A strict-correlation bound on the ground state of two electrons hopping on 6 sites of a simple cubic lattice

A finite lattice model has two spin-polarized electrons, at most one per site. The sites are A (1,0,0), B (0,1,0), C (1,1,0), D (2,1,0), E (1,0,1), F (1,1,1). The Coulomb pair energy 100/r is rounded to w = 100, 71, 58, 50 at squared distances r² = 1, 2, 3, 4. A neutralizing background, −(1/3)Σ_j w_ij, gives the rounded site energies v = A −138, B −117, C −157, D −117, E −129, F −138. With n_i counting the particles on site i, the Hamiltonian is Ĥ = T + Σ v_i n_i + W, where W is the total repulsion and T hops with amplitude −t = −5 along the bonds AC, AE, BC, CD, CF, EF. E₀ is its lowest eigenvalue.

Bounds are rounded outwards (lower ones down, upper ones up). Gaps come from the printed numbers.

The pair energies are
   B   C   D   E   F
A 71 100  71 100  71
B    100  50  58  71
C        100  71 100
D             58  71
E                100

Upper bounds. Without hopping, the best configuration (list of occupied sites) is CE, with repulsion 71 and site energy −286, so E₀ ≤ −215. A trial vector from diagonalizing 15 states gives E₀ ≤ −219.92, with ⟨n⟩ = A 0.05, B 0.03, C 0.92, D 0.03, E 0.90, F 0.05 (rounding makes them total 1.98). Gaps are relative to the 4.92 that hopping gains.

Lower bounds. For any potential u, Ĥ = (T + Σ (v_i + u_i) n_i) + (W − Σ u_i n_i). The first part describes free fermions, and is at least the sum of its lowest filled levels, which are rounded down here. The second is classical, and is at least its minimum over the 15 configurations.
1. Take u = 0. The filled levels sum to −160.54 − 139.97 = −300.51. The classical minimum is 50, at BD. So E₀ ≥ −250.51 (gap 622%).
2. Take u = −v, which leaves bare hopping. The filled levels sum to −11.45 − 4.38 = −15.83. The classical minimum is 71 − 286 = −215, at CE. So E₀ ≥ −230.83 (gap 222%).
3. Take the mean field of the trial occupations, Σ_{j≠i} w_ij ⟨n_j⟩, rounded and shifted: u = (111, 74, 1, 74, 0, 111). The filled levels sum to −156.83 − 129.48 = −286.31. The classical minimum is 71 − 222 = −151, at AF. So E₀ ≥ −437.31 (gap 4418%).
4. Maximize over u, which is Kohn–Sham theory with the strictly correlated functional, and round: u = (14, 3.5, 28, 3.5, 0, 14). The filled levels sum to −137.56 − 130.35 = −267.91. The classical minimum is 71 − 28 = 43, at AF (tied with BD and CE). So E₀ ≥ −224.91 (gap 101%).

Before u is rounded, mixtures of the free ground states and of the classical minima share one density, A 0.18, B 0.05, C 0.77, D 0.05, E 0.77, F 0.18 (uncertified). The determinant of the filled levels is itself a trial state, with energy at most −215.2. The gap of 4.99 has two sources: the trial vector lies 2.38 above step 4's sum of levels and 2.61 above its classical minimum. Eight of the vector's likeliest configurations are
configuration | repulsion W | Σu | W − Σu above its minimum | probability
CE | 71 | 28 | 0 | 0.839
AC | 100 | 42 | 15 | 0.042
CF | 100 | 42 | 15 | 0.042
BE | 58 | 3.5 | 11.5 | 0.026
DE | 58 | 3.5 | 11.5 | 0.026
AE | 100 | 14 | 43 | 0.0075
EF | 100 | 14 | 43 | 0.0075
AB | 71 | 17.5 | 10.5 | 0.0027

Changing the hopping, with u optimized anew and each gap relative to that hopping's gain:
t | E₀ ≥, with u = 0 | E₀ ≥, best u | E₀ ≤ | gap
2 | −246.1 | −217.64 | −215.84 | 214%
5 | −250.6 | −224.91 | −219.92 | 101%
20 | −289.4 | −269.43 | −259.86 | 21%
50 | −381.0 | −363.46 | −352.78 | 7.8%
200 | −853.6 | −837.36 | −826.16 | 1.8%